Casimir bounds for Cu₈ as a square prism

All 8 sites are Cu²⁺ (s = 1/2). H = Σ J Sᵢ·Sⱼ over 12 bonds (model values, cm⁻¹):
J = 60 on 1–2, 1–4, 2–3, 3–4, 5–6, 5–8, 6–7, 7–8
J = 10 on 1–5, 2–6, 3–7, 4–8
Bound E₀, the lowest of its 256 energies, by splitting H into solvable pieces.

Bounds are rounded outwards (lower ones down, upper ones up). Gaps, the slack and its shares come from the printed numbers.

If H is a sum of pieces, E₀ is at least the sum of their lowest eigenvalues. S(A) sums the spins on the sites A, so S(A)² = Σ s(s+1) + 2Σ Sᵢ·Sⱼ. Two such spins of sizes a and b, coupled to c (written a ⊗ b → c), have S(A)·S(B) = [c(c+1) − a(a+1) − b(b+1)]/2. Images are under the 16 symmetries generated by (2 4)(6 8), (1 2)(3 4)(5 6)(7 8) and (1 5)(2 6)(3 7)(4 8).

Minimizing each bond, E₀ ≥ −8×60×(1/2)×(1/2 + 1) − 4×10×(1/2)×(1/2 + 1) = −390. That would need S₁·S(2,4,5) = −3×0.75 = −2.25, below its minimum −1.25.

A star is a site with some of its neighbours. A linear program shares the couplings among stars:
  5 S₁·S(2,4,5) ≥ −5×(1/2)×(3/2 + 1) = −6.25 [8 images]
  25 S₁·S(2,4) ≥ −25×(1/2)×(1 + 1) = −25 [8 images]
Pairs in several pieces get their full J: 2×25 + 2×5 = 60 on 1–2; 2×5 = 10 on 1–5 (and pairs equivalent by symmetry). So E₀ ≥ −8×6.25 − 8×25 = −250. Bicliques such as S(1,3)·S(2,4) gain nothing.

Any state's mean energy bounds E₀ from above. A collinear state with 2, 4, 5, 7 down satisfies every bond and gives −8×15 − 4×2.5 = −130. In a coupled state Sᵢ acts as gᵢS(A) (projection theorem), with g = 1 at first. Joining A to B adds the energy K times the product S(A)·S(B), where K = Σ J gᵢgⱼ over the bonds between them:
  Align S(1,3) to 1: g = 1/2.
  Align S(2,4) to 1: g = 1/2.
  Align S(5,7) to 1: g = 1/2.
  Align S(6,8) to 1: g = 1/2.
  S(1,3) with S(2,4), 1 ⊗ 1 → 0: product (0 − 2 − 2)/2 = −2, K = 4×60×(1/2)×(1/2) = 60, energy −120.
  S(5,7) with S(6,8), 1 ⊗ 1 → 0: product (0 − 2 − 2)/2 = −2, K = 4×60×(1/2)×(1/2) = 60, energy −120.
So E₀ ≤ −2×120 = −240, with S = 0.

method | certified E₀ | relative gap to −241.248
12 bonds | ≥ −390.00 | 62%
+ 32 stars | ≥ −250.00 | 3.6%
+ 6 bicliques | ≥ −250.00 | 3.6%
+ mixtures of S(A)², S(B)², S(A)·S(B) (<0.1 s) | ≥ −250.00 | 3.6%
SDP, ⟨O†O⟩ ≥ 0 for O linear in the spins (5 moments, <0.1 s) | ≥ −390.01 | 62%
SDP, O quadratic (31 moments, <0.1 s) | ≥ −241.299 | 0.021%
collinear | ≤ −130.00 | 46%
coupled | ≤ −240.00 | 0.52%
diagonalization (blocks ≤ 28, <0.1 s) | −241.249 to −241.248 | 0

Uncertified ⟨Sᵢ·Sⱼ⟩, averaged over images, in the ground state (coupled state in brackets): −0.497 (−0.500) on 1–2, −0.064 (0.000) on 1–5. The last split's slack, −241.248 + 250 = 8.752, divides among its pieces by how far their means in that state (from unrounded correlations) exceed their minima:
piece | mean | minimum | share with images
5 S₁·S(2,4,5) | −5.293 | −6.25 | 87%
25 S₁·S(2,4) | −24.863 | −25 | 13%

Diagonalization finds S = 0 for the ground state. It puts other total spins, led by 1, above −187.18, so at least 54.068 cm⁻¹ higher.